Classical spins with Dzyaloshinskii–Moriya and single-ion terms on the checkerboard lattice, with J₁, D₁, J₂, J₂′ and A

The infinite checkerboard lattice consists of the integer points (x, y) with x + y odd, with metric R² = x² + y². Only symmetries that also keep the grid of points with x and y both even count. Each site has a classical unit vector S in three dimensions, and each pair of class 1 has the energy J₁ S·S′ + D₁ n·(S×S′), each pair of class 2 has the energy J₂ S·S′ and each pair of class 2′ has the energy J₂′ S·S′. For the separation (x, y) from S to S′, n is the shortest integer vector along (x, y, 0). Each site adds A S_z².

class | R² | example | pairs per site
1 | 2 | (1,0) to (0,1) | 2
2 | 4 | (−1,0) to (1,0) | 1
2′ | 4 | (0,1) to (2,1) | 1

Bound the ground-state energy per site, E₀, for (J₁, D₁, J₂, J₂′, A) = (2, 1, 2, 2, −2), (−5, 2, 3, 1, −3), (−1, 2, −1, 2, −2) and (1, −3, 1, 2, 3).

Decimal bounds are rounded outwards (lower ones down, upper ones up). Gaps come from the printed bounds.

The Luttinger–Tisza method relaxes |S| = 1 on every site to ⟨|S|²⟩ = 1 on average. The energy is then a quadratic form in Fourier modes, so E₀ ≥ min λ(k), where λ is the lowest eigenvalue of Λ = ½ Σ M e^(ik·r), summed over the separations r from one sublattice to another, with M the matrix of a bond S·MS′ (and twice the single-ion matrix at r = 0). Here k·r = ux + vy, and the sublattices are those of (0,1) and (1,0). The nonzero upper entries are
Λ(1x,1x) = Λ(1y,1y) = J₂ cos 2v + J₂′ cos 2u
Λ(1x,2x) = Λ(1y,2y) = Λ(1z,2z) = 2J₁ cos u cos v
Λ(1x,2z) = −2D₁ i cos u sin v
Λ(1y,2z) = 2D₁ i sin u cos v
Λ(1z,1z) = J₂ cos 2v + J₂′ cos 2u + A
Λ(1z,2x) = 2D₁ i cos u sin v
Λ(1z,2y) = −2D₁ i sin u cos v
Λ(2x,2x) = Λ(2y,2y) = J₂ cos 2u + J₂′ cos 2v
Λ(2z,2z) = J₂ cos 2u + J₂′ cos 2v + A

Symmetric points of the zone, with some exact eigenvalues, are:
k₁ = (0°, 0°): J₂ + J₂′ − 2J₁ (×2), J₂ + J₂′ + A − 2J₁, 2J₁ + J₂ + J₂′ (×2), 2J₁ + J₂ + J₂′ + A
k₂ = (90°, 0°): J₂ − J₂′, J₂′ − J₂, and four more
k₃ = (90°, 90°): −J₂ − J₂′ (×4), A − J₂ − J₂′ (×2)

For (2, 1, 2, 2, −2), the largest singular value of M is √6 in class 1, 2 in class 2 and 2 in class 2′, and the single-ion term is at least −2, so term by term E₀ ≥ −2·√6 − 2 − 2 − 2 ≥ −10.90.
In floating point, λ = −2, −3.2361, −6 at the symmetric points. The least found is −6, at k₃. A grid of N steps along each reciprocal period misses at most B(2π/N)²/8, where B sums bounds on Λ's second derivatives in those phases. With B = 8, the grids N = 8, 64, 8192 (refined only where needed, in interval arithmetic) each have the least λ = −6, and so prove E₀ ≥ −6.62, −6.0097, −6.0001, in 0.2 s.
Collinear spins with periods (2,2), (2,−2), pointing along [0,0,1] at (1,0), (2,1); [0,0,−1] at (0,1), (3,0), have energies per site, coupling by coupling, of (0, 0, −2, −2, −2) and E = −6. So −6.0001 ≤ E₀ ≤ −6. Relative to the size of the upper bound, the gaps were 82% (terms) and 0.0017% (Luttinger–Tisza, all from the grid and rounding).

For (−5, 2, 3, 1, −3), the largest singular value of M is √33 in class 1, 3 in class 2 and 1 in class 2′, and the single-ion term is at least −3, so term by term E₀ ≥ −2·√33 − 3 − 1 − 3 ≥ −18.49.
Here λ = −9, −6.8151, −7 at the symmetric points. The least found is −9.8958, at k = (33.9°, 33.9°). With B = 15, the grids N = 8, 64, 8192 have the least λ = −9.8486, −9.8957, −9.89577, and so prove E₀ ≥ −11.1, −9.914, −9.8958, in 0.2 s. The eigenvector there is elliptical, with axis ratio 0.58 on the first sublattice.
Coplanar spins, optimized in the 12-site cell with periods (2,2), (6,−6) (directions not listed), have energies (−7.27033, −2.15022, 1.36220, 0.45407, −93/43) and E ≤ −9.7670. So −9.8958 ≤ E₀ ≤ −9.7670. The gaps were 89% (terms) and 1.3% (Luttinger–Tisza).

For (−1, 2, −1, 2, −2), the largest singular value of M is 3 in class 1, 1 in class 2 and 2 in class 2′, and the single-ion term is at least −2, so term by term E₀ ≥ −2·3 − 1 − 2 − 2 = −11.
Here λ = −3, −6.6569, −3 at the symmetric points. The least found is −6.6569, at k₂. With B = 9, the grids N = 8, 64, 8192 each have the least λ = −6.65685, and so prove E₀ ≥ −7.36, −6.668, −6.6569.
Noncoplanar spins, optimized in the 8-site cell with periods (4,0), (0,4) (directions not listed), have energies (0, −2.8272, −0.7074, −1.4148, −1.7074) and E ≤ −6.6568. So −6.6569 ≤ E₀ ≤ −6.6568. The gaps were 65% (terms) and 0.0015% (Luttinger–Tisza, all from the grid and rounding).

For (1, −3, 1, 2, 3), the largest singular value of M is √19 in class 1, 1 in class 2 and 2 in class 2′, and the single-ion term is at least 0, so term by term E₀ ≥ −2·√19 − 1 − 2 ≥ −11.72.
Here λ = 1, −5, −3 at the symmetric points. The least found is −5.0099, at k = (83.9°, 0°). With B = 11, the grids N = 8, 64, 8192 have the least λ = −5, −5.0096, −5.00985, and so prove E₀ ≥ −5.85, −5.023, −5.0099, in 0.2 s. The eigenvector there would need |S|² = (1.32, 0.68) on the sublattices.
Noncoplanar spins, optimized in the 8-site cell with periods (4,0), (0,4) (directions not listed), have energies (0, −5.5378, 0.3849, −0.7697, 0.9227) and E ≤ −4.9999. So −5.0099 ≤ E₀ ≤ −4.9999. The gaps were 134% (terms) and 0.20% (Luttinger–Tisza).